Five electrons on a sphere

Five electrons move on a continuous sphere of radius R = 1 bohr. In units of R and ħ²/mR², and with angular momenta l, H = Σ½lᵢ² + ΣV over ten pairs, with V = 1/r along the chord r. E is the lowest level of symmetry ⁴Pᵉ.

Bounds are rounded outwards (lower ones down, upper ones up); a tiny safety margin can shift even round values. Gaps come from the printed numbers.

Shells l = 0, 1, 2, 3, … have energies 0, 1, 3, 6, … This symmetry first occurs in the configuration sp⁴, and has 1, 1, 1, 7, 2, 2, 7, … multiplets at kinetic energies 4, 5, 7, 8, 9, 10, 11, … So r ≤ 2 gives E ≥ 4 + 10 × 0.5 = 9.

In Legendre polynomials 1/r = ΣPₖ and r = 4/3 − (4/5)P₁ − (4/21)P₂ − … By exchange symmetry and angular momentum J, that state and the first of some other symmetries have these numbers of pairs.
pair | J | ⟨1/r⟩ = ⟨P₀⟩ + ⟨P₁⟩ + … | ⟨r⟩ | ⁴Pᵉ | ²Pᵉ | ²Sᵉ | ²Dᵉ
sp, antisymmetric | 1 | 1 − 1/3 = 2/3 | 8/5 | 7/2 | 2 | 3 | 3
sp, symmetric | 1 | 1 + 1/3 = 4/3 | 16/15 | 1/2 | 2 | 1 | 1
p², antisymmetric | 1 | 1 + 0 − 1/5 = 4/5 | 48/35 | 4 | 4 | 3 | 3
p², symmetric | 0 | 1 + 0 + 2/5 = 7/5 | 44/35 | 1/3 | 1/3 | 4/3 | 1/3
p², symmetric | 2 | 1 + 0 + 1/25 = 26/25 | 232/175 | 5/3 | 5/3 | 5/3 | 8/3
For ⁴Pᵉ, first order is 4 + 1 × (2.3333 + 0.6667 + 3.2000 + 0.4667 + 1.7333), so E ≤ 12.401. Bazley's V ≥ Π(ΠV⁻¹Π)⁻¹Π, with Π projecting on this configuration, puts 1/⟨r⟩ for ⟨1/r⟩, giving 4 + 1 × (2.1875 + 0.4688 + 2.9167 + 0.2652 + 1.2572) ≈ 11.095, but the untouched levels start at 5, so only that much is proved.

Projecting V + c on all products under a kinetic cut leaves the others above cut − 10c. For example 1/(V + 0.8) ≈ 0.621 − 0.218P₁ − 0.108P₂ − 0.0637P₃ − … Against Rayleigh–Ritz there, relative to the Coulomb shift 8.01:
cut | multiplets | c | lower | upper | gap | time
8 | 3 | 0 | 8.000 | 12.214 | 53% | 30 ms
11 | 14 | 0 | 11.000 | 12.074 | 13% | 0.12 s
13 | 30 | 0 | 11.742 | 12.051 | 3.9% | 0.24 s
17 | 81 | 0.4 | 11.843 | 12.020 | 2.2% | 0.59 s
21 | 182 | 0.8 | 11.873 | 12.013 | 1.7% | 2.5 s
At the last cut c = 0 would give 11.843. Altogether 11.873 ≤ E ≤ 12.013. In the trial state's main configurations, the projected (and trial) state has weight 0.914 (0.880) in sp⁴, 0.059 (0.078) in s²p²d, 0.018 (0.024) in sp²d², 0.005 (0.009) in p⁴d and 0.001 (0.002) in p³df, and its pairs average P₁ ≈ −0.141 (−0.146), P₂ ≈ −0.074 (−0.078) and P₃ ≈ −0.001 (−0.005).

The same method encloses those other symmetries' lowest levels.
symmetry | first in | first order | lowest level | against E
²Pᵉ | sp⁴ | 4 + 1 × (1.3333 + 2.6667 + 3.2000 + 0.4667 + 1.7333) ≈ 13.400 | [12.41, 12.70] | 0.397 to 0.827 above
²Sᵉ | sp⁴ | 4 + 1 × (2.0000 + 1.3333 + 2.4000 + 1.8667 + 1.7333) ≈ 13.333 | [12.40, 12.79] | 0.387 to 0.917 above
²Dᵉ | sp⁴ | 4 + 1 × (2.0000 + 1.3333 + 2.4000 + 0.4667 + 2.7733) ≈ 12.973 | [12.13, 12.38] | 0.117 to 0.507 above